Density-matrix bounds for NaSeH as Na–Se–H bends, (4e, 5o)

The model geometry is Cs, with these bond lengths in Å: Na–Se 2.60; Se–H 1.48. Angle: H–Se–Na 89°. From there the angle Na–Se–H is set to θ = 75°, 90°, 105°, 120°, 135°, 150°, 165° and 180°. At each point H is the Coulomb Hamiltonian of 4 electrons in the 5 natural orbitals of a ¹A′ CASSCF/cc-pVDZ solution, with 21 inner orbitals (16 a′, 5 a″) kept full. This finite model is defined by its integrals in double precision, and its lower bounds say nothing about the continuum.

Orbitals at 90° (Cs labels; main atomic weights; outer means beyond the valence shells):
1 (a″): Se 4pπ
2 (a′): σ(Se–H); Se 4p 57%, H 1s 38%
3 (a′): σ*(Se–H); H 1s 45%, Se 4p 41%
4 (a″), 5 (a′): outer Se d

E(θ) is H's lowest singlet eigenvalue, in millihartree (mEh) from −2562.289 hartree. The correlation energy will mean its depth below the restricted Hartree–Fock solution of H that is reached from Φ, the closed-shell determinant of these orbitals with most weight in that state. How do the lower bounds hold up along this path, and do MP2 or coupled cluster fall below them?

Energy bounds are rounded outwards (lower ones down, upper ones up), and MP2, CCSD and CCSD(T) energies towards E. The bounds' gaps, and the percentages that follow, come from the printed numbers.

⟨H⟩ is linear in the one- and two-electron density matrices (the moments), so its minimum under conditions that every state obeys is a lower bound, here certified in interval arithmetic. The minimizing moments are called the optimum. With annihilators a, occupations n = a†a and their total N, ⟨B†B⟩ ≥ 0 for any linear combination B of monomials aa (D), a†a† (Q) or a†a (G). For aaa (T1) or a†aa (T2), the three-electron terms cancel in ⟨B†B + BB†⟩ ≥ 0. The moments are spin-invariant, and obey the sum rules ⟨X(N − 4)⟩ = ⟨XS_z⟩ = 0 for X = 1 or a†a.

Full CI gives the trial state Ψ (¹A′), which is numerically exact, so the gaps below are the lower bounds' own slack.
θ | natural occupations | weight of Φ | correlation energy | E ≤
75° | 1.98 1.97 0.03 0.01 0.01 | 0.97 | 35.0 | −33.646
90° | 1.98 1.97 0.03 0.01 0.01 | 0.97 | 34.8 | −34.979
105° | 1.98 1.97 0.03 0.01 0.01 | 0.97 | 34.7 | −33.957
120° | 1.98 1.97 0.03 0.01 0.01 | 0.97 | 34.6 | −30.837
135° | 1.98 1.97 0.03 0.01 0.01 | 0.97 | 34.6 | −26.355
150° | 1.98 1.97 0.03 0.01 0.01 | 0.97 | 34.6 | −21.706
165° | 1.98 1.97 0.03 0.01 0.01 | 0.97 | 34.6 | −18.222
180° | 1.98 1.97 0.03 0.01 0.01 | 0.97 | 34.6 | −16.934

Lower bounds, with each gap as a share of the correlation energy:
θ | DQ | DQG | DQG+T1 | DQG+T1+T2
75° | −88.3 (156%) | −34.792 (3.3%) | −34.017 (1.1%) | −33.655 (0.026%)
90° | −87.8 (152%) | −36.169 (3.4%) | −35.353 (1.1%) | −34.987 (0.023%)
105° | −85.8 (149%) | −35.190 (3.6%) | −34.332 (1.1%) | −33.965 (0.023%)
120° | −82.4 (149%) | −32.111 (3.7%) | −31.209 (1.1%) | −30.844 (0.020%)
135° | −78.0 (149%) | −27.668 (3.8%) | −26.721 (1.1%) | −26.362 (0.020%)
150° | −73.4 (149%) | −23.053 (3.9%) | −22.061 (1.0%) | −21.713 (0.020%)
165° | −70.0 (150%) | −19.595 (4.0%) | −18.569 (1.0%) | −18.229 (0.020%)
180° | −68.8 (150%) | −18.317 (4.0%) | −17.277 (0.99%) | −16.941 (0.020%)
mean seconds | 0.05 | 0.09 | 0.1 | 0.4

Next is the DQG optimum, uncertified. An eigenvalue is the least value of a condition's mean square over B with coefficients of norm 1 (– if above −10⁻⁵).
θ | DQG gap | largest difference from Ψ's occupations | T1 eigenvalue | T2 eigenvalue | gap closed by T1
75° | 1.146 | 0.0011 | −0.0014 | −0.0022 | 68%
90° | 1.190 | 0.0011 | −0.0013 | −0.0020 | 69%
105° | 1.233 | 0.0011 | −0.0013 | −0.0020 | 70%
120° | 1.274 | 0.0012 | −0.0013 | −0.0020 | 71%
135° | 1.313 | 0.0013 | −0.0014 | −0.0021 | 72%
150° | 1.347 | 0.0014 | −0.0014 | −0.0022 | 74%
165° | 1.373 | 0.0014 | −0.0015 | −0.0022 | 75%
180° | 1.383 | 0.0015 | −0.0015 | −0.0023 | 75%

At 90°, Ψ has the leading weights |22000⟩ 0.975, |20200⟩ 0.013, |11110⟩ 0.0039 (digits are occupations of that point's natural orbitals, in order). The DQG optimum violates T1, for example on orbitals 1 [Se 4pπ], 2 [σ(Se–H)], 3 [σ*(Se–H)] and 4, 5 [outer Se d]. Take B₁ = a₅↓a₅↑a₄↑, B₂ = a₄↑a₁↓a₁↑ and B₃ = a₃↓a₂↑a₁↑, with {B₁†, B₃} = 0 (braces are anticommutators).
rounded mean of | Ψ | DQG
{B₁†, B₁} = n₄↑n₅↑n₅↓ + (1−n₄↑)(1−n₅↑)(1−n₅↓) = 1 − n₄↑ − n₅↑ − n₅↓ + n₄↑n₅↑ + n₄↑n₅↓ + n₅↑n₅↓ | 0.99037 | 0.99064
{B₂†, B₂} = n₁↑n₁↓n₄↑ + (1−n₁↑)(1−n₁↓)(1−n₄↑) | 0.00468 | 0.00421
{B₃†, B₃} = n₁↑n₂↑n₃↓ + (1−n₁↑)(1−n₂↑)(1−n₃↓) | 0.00258 | 0.00334
{B₁†, B₂} = [n₄↑ + (1−n₄↑)]a†₅↑a†₅↓a₁↓a₁↑ = a†₅↑a†₅↓a₁↓a₁↑ | −0.04467 | −0.04934
{B₂†, B₃} = [n₁↑ + (1−n₁↑)]a†₁↓a†₄↑a₃↓a₂↑ = a†₁↓a†₄↑a₃↓a₂↑ | 0.00225 | 0.00282
For B = B₁ + 16B₂ − 12B₃, the last column gives ⟨B†B + BB†⟩ = 0.99064 + 256×0.00421 + 144×0.00334 − 32×0.04934 − 384×0.00282 = −0.11240, against 0.26653 in Ψ. Alone, this 3×3 block gives E ≥ −36.125, closing 3.7% of the gap.

That optimum also violates T2, for example on orbitals 1 [Se 4pπ], 2 [σ(Se–H)], 3 [σ*(Se–H)] and 4 [outer Se d]. Take B₁ = a†₃↓a₄↑a₁↑ and B₂ = a†₄↓a₄↑a₂↑.
rounded mean of | Ψ | DQG
{B₁†, B₁} = n₁↑(1−n₃↓)n₄↑ + (1−n₁↑)n₃↓(1−n₄↑) = n₃↓ − n₁↑n₃↓ + n₁↑n₄↑ − n₃↓n₄↑ | 0.00255 | 0.00208
{B₂†, B₂} = n₂↑n₄↑(1−n₄↓) + (1−n₂↑)(1−n₄↑)n₄↓ | 0.00161 | 0.00094
{B₁†, B₂} = −[n₄↑ + (1−n₄↑)]a†₁↑a†₄↓a₃↓a₂↑ = −a†₁↑a†₄↓a₃↓a₂↑ | 0.00142 | 0.00176
In the last column the cross term's size exceeds the Cauchy–Schwarz limit √(0.00208×0.00094) = 0.00140. For B = B₁ − B₂, ⟨B†B + BB†⟩ = 0.00208 + 0.00094 − 2×0.00176 = −0.00050, against 0.00132 in Ψ. Alone, this 2×2 block gives E ≥ −36.138, closing 2.6% of the gap.

At 180°, where the DQG gap is largest in mEh, Ψ has the leading weights |22000⟩ 0.974, |20200⟩ 0.013, |11110⟩ 0.0037. The DQG optimum violates T2, for example on orbitals 1 [Se 4pπ], 2 [σ(Se–H)], 3 [σ*(Se–H)] and 4 [outer Se d]. Take B₁ = a†₃↓a₄↑a₁↑ and B₂ = a†₄↓a₄↑a₂↑.
rounded mean of | Ψ | DQG
{B₁†, B₁} = n₁↑(1−n₃↓)n₄↑ + (1−n₁↑)n₃↓(1−n₄↑) = n₃↓ − n₁↑n₃↓ + n₁↑n₄↑ − n₃↓n₄↑ | 0.0028 | 0.0024
{B₂†, B₂} = n₂↑n₄↑(1−n₄↓) + (1−n₂↑)(1−n₄↑)n₄↓ | 0.0012 | 0.0004
{B₁†, B₂} = −[n₄↑ + (1−n₄↑)]a†₁↑a†₄↓a₃↓a₂↑ = −a†₁↑a†₄↓a₃↓a₂↑ | 0.0014 | 0.0016
In the last column the cross term's size exceeds the Cauchy–Schwarz limit √(0.0024×0.0004) = 0.0010. For B = B₁ − 2B₂, ⟨B†B + BB†⟩ = 0.0024 + 4×0.0004 − 4×0.0016 = −0.0024, against 0.0020 in Ψ. Alone, this 2×2 block gives E ≥ −18.240, closing 5.6% of the gap.

That optimum also violates T1, for example on orbitals 1 [Se 4pπ], 2 [σ(Se–H)] and 4 [outer Se d]. Take B₁ = a₄↑a₂↑a₁↓ and B₂ = a₄↑a₂↓a₁↑.
rounded mean of | Ψ | DQG
{B₁†, B₁} = n₁↓n₂↑n₄↑ + (1−n₁↓)(1−n₂↑)(1−n₄↑) = 1 − n₁↓ − n₂↑ − n₄↑ + n₁↓n₂↑ + n₁↓n₄↑ + n₂↑n₄↑ | 0.00119 | 0.00070
{B₂†, B₂} = n₁↑n₂↓n₄↑ + (1−n₁↑)(1−n₂↓)(1−n₄↑) | 0.00096 | 0.00059
{B₁†, B₂} = [n₄↑ + (1−n₄↑)]a†₁↓a†₂↑a₂↓a₁↑ = a†₁↓a†₂↑a₂↓a₁↑ | 0.00048 | 0.00098
In the last column the cross term's size exceeds the Cauchy–Schwarz limit √(0.00070×0.00059) = 0.00064. For B = B₁ − B₂, ⟨B†B + BB†⟩ = 0.00070 + 0.00059 − 2×0.00098 = −0.00067, against 0.00119 in Ψ. Alone, this 2×2 block gives E ≥ −18.311, closing 0.4% of the gap.

MP2, CCSD (iterated from the CISD amplitudes) and CCSD(T) are floating-point values for the same H, on the restricted Hartree–Fock solution that Φ relaxes to.
θ | HOMO–LUMO gap (hartree) | MP2 | CCSD | CCSD(T)
75° | 0.65 | −25.3 | −33.527 | −33.602
90° | 0.66 | −26.5 | −34.861 | −34.938
105° | 0.66 | −25.4 | −33.837 | −33.916
120° | 0.66 | −22.3 | −30.713 | −30.795
135° | 0.65 | −17.7 | −26.226 | −26.312
150° | 0.65 | −13.0 | −21.570 | −21.661
165° | 0.65 | −9.5 | −18.081 | −18.176
180° | 0.65 | −8.2 | −16.791 | −16.888
All the values shown lie above the upper bounds, and so above E.

One point's lower bound and another's upper bound enclose E(180°) − E(90°), which the trial energies put at 18.045.
conditions | at least | at most | width over that
DQG | −18.317 − (−34.979) = 16.662 | −16.934 − (−36.169) = 19.235 | 14%
DQG+T1 | −17.277 − (−34.979) = 17.702 | −16.934 − (−35.353) = 18.419 | 4.0%
DQG+T1+T2 | −16.941 − (−34.979) = 18.038 | −16.934 − (−34.987) = 18.053 | 0.083%
DQG+T1 proves that 90° is the lowest of these points in this orbital space, whereas DQG cannot rule out 105°.